Jaynes–Cummings–Hubbard model on the triangular lattice at filling 1/2

Each site of the infinite triangular lattice holds any number of photons a, and one two-level atom with lowering operator σ, so that n = a†a + σ†σ counts excitations. A site has 6 neighbours.
H = −Σ_⟨ij⟩ K_ij + Σ u_i, with K_ij = a_i†a_j + h.c. and u = −60(a†σ + σ†a).
Bound e, the lowest energy per site at mean density ⟨n⟩ = 1/2.

Bounds and percentage ranges are rounded outwards (lower ends down, upper ends up), and the tail's coefficients down. Gaps and other percentages come from the printed numbers.

Anderson's bound writes H as a sum of overlapping cluster Hamiltonians h, each at least its lowest level. A chemical potential handles the density: replacing u by v = u + 60n shifts e by 30. Each h conserves N = Σ n, so small N can be diagonalized (levels at or near the minimum are rounded down, to certified floors). For the tail of large N, h is bounded by a sum of one-site floors, since ±K_ij ≤ n_i + n_j, and a tangent to the lower polariton, −60√n, gives u ≥ −67/2 − (1800/67)n.
A bond has h = −K₁₂ + (1/6)(v₁ + v₂). On |σ, σ⟩, |a, σ⟩, |a, a⟩, |aσ, 0⟩, |a², 0⟩ (symmetrized) it is [20, −10√2, 0, 0, 0; −10√2, 20, −10√2, −1, 0; 0, −10√2, 20, 0, −2; 0, −1, 0, 20, −10√2; 0, 0, −2, −10√2, 20]. For N = 0…2 the lowest levels are 0, −0.5125, −0.242. For whole n the floor is (303/67)n − 67/12 ≥ 4.4n − 67/12 on each end, so h ≥ 4.4N − 67/6, which is at least 2.0333 from N = 3 on. So e ≥ −30 + 3 × (−0.5125) ≥ −31.538.

For the star of bonds around a site, let h be 0.49u + 29.8n at the centre, plus the mean of 0.51u + 30.7n − 3K over its 6 neighbours. For N = 0…7 the lowest levels are 0, −0.45, −0.651, −0.749, −0.7649, −0.698, −0.52, 0.046, and none is below 2.602 from there to N = 14. For whole n the floor is 13.635n − 16.415 ≥ 2.3n − 16.415 on the centre and 2.333n − 2.8475 ≥ 2.3n − 2.8475 on each of 6 tips, so h ≥ 2.3N − 33.5, which is at least 1 from N = 15 on. The stars add up to H with u replaced by u + 60.5n, so e ≥ −30.25 − 0.7649 ≥ −31.015.

Trial states bound e from above. The best Gutzwiller product of one-site states that was found has probabilities P(0), P(1), … ≈ 0.503, 0.494, 0.003, <0.001, … with |⟨a⟩| = 0.41 and |⟨σ⟩| = 0.37. From its unrounded amplitudes, on-site energy −29.877 and hopping −0.986 give e ≤ −30.863. Products of clusters of 2 sites, holding 1/6 of the bonds, give −30.870. Those of 3 sites, holding 1/3 of the bonds, give −30.878. Those of 4 sites, holding 5/12 of the bonds, give −30.882.

In the table, a cluster's bonds first have equal weights within a class, each with its share of its ends. Then each u, n and bond gets its own weight. The chemical potential is optimized for every entry. Sectors up to the listed N are certified one by one, on symmetric states, which hold the lowest level by Perron–Frobenius. A star's rim is the bonds among its tips. Gaps from the reweighted bounds to −30.882 are relative to T = 1.00, the size of the hopping energy in the cluster product.
clusters | sites | N ≤ | states in the largest sector | e ≥ (equal) | e ≥ (reweighted) | gap | seconds
bonds | 2 | 18 | 37 | −31.538 | −31.538 | 66% | 0.08
pairs of adjacent bonds | 3 | 5 | 56 | −31.174 | −31.174 | 29% | 0.2
triangles | 3 | 5 | 22 | −31.136 | −31.136 | 25% | 0.04
two triangles on one bond | 4 | 6 | 192 | −31.140 | −31.133 | 25% | 0.3
stars | 7 | 15 | 10598 | −31.005 | −31.004 | 12% | 3
stars with their rims | 7 | 12 | 51793 | −31.013 | −31.001 | 12% | 17

Once averaged over the lattice's symmetries, a state has the same ⟨n⟩, ⟨u⟩ and ⟨K⟩ throughout each class, and reweighting exploits that. The optimum of the equally weighted stars with their rims has these uncertified averages:
part | averages | its best share of the class's u or K
α: 1 site of degree 6 | ⟨n⟩ = 0.50, ⟨u⟩ = −29.69 | 0.42
β: 6 sites of degree 3 | ⟨n⟩ = 0.50, ⟨u⟩ = −29.94 | 0.58
6 bonds α–β | ⟨K⟩ = 0.37 | 0.85
6 bonds β–β | ⟨K⟩ = 0.39 | 0.15
After reweighting, ⟨u⟩ = −29.87 on sites and ⟨K⟩ = 0.38 on bonds. Leaving the weights of n, of u or of the bonds unoptimized gives −31.009, −31.009 or −31.013. With all weights free, also making equivalent sites agree on every P(n) up to n = 4 adds nothing visible. At the reweighted optimum (−31.001) the 7-site cluster has N = 3 and 4 with weights 0.50 and 0.50, and P(n) ≈ 0.503, 0.494, 0.003, <0.001, … on a site of degree 6, against 0.503, 0.494, 0.003, <0.001, … in the cluster product. Thus −31.001 ≤ e ≤ −30.882, and the Gutzwiller bound is too high by 1.9% to 14% of T.

With the hopping scaled by s, using reweighted two triangles on one bond:
s | e ≥ | Gutzwiller e ≤
1/4 | −30.259 | −30.194
1/2 | −30.535 | −30.402
3/4 | −30.827 | −30.624
5/4 | −31.454 (limited by the tail) | −31.118
3/2 | −31.788 | −31.389
2 | −32.493 | −31.984
As e is concave in s, the true hopping energy at s = 1 is at least (−32.493 + 30.882)/1 = −1.611 and at most (−30.882 + 30.259)/0.75 < −0.830.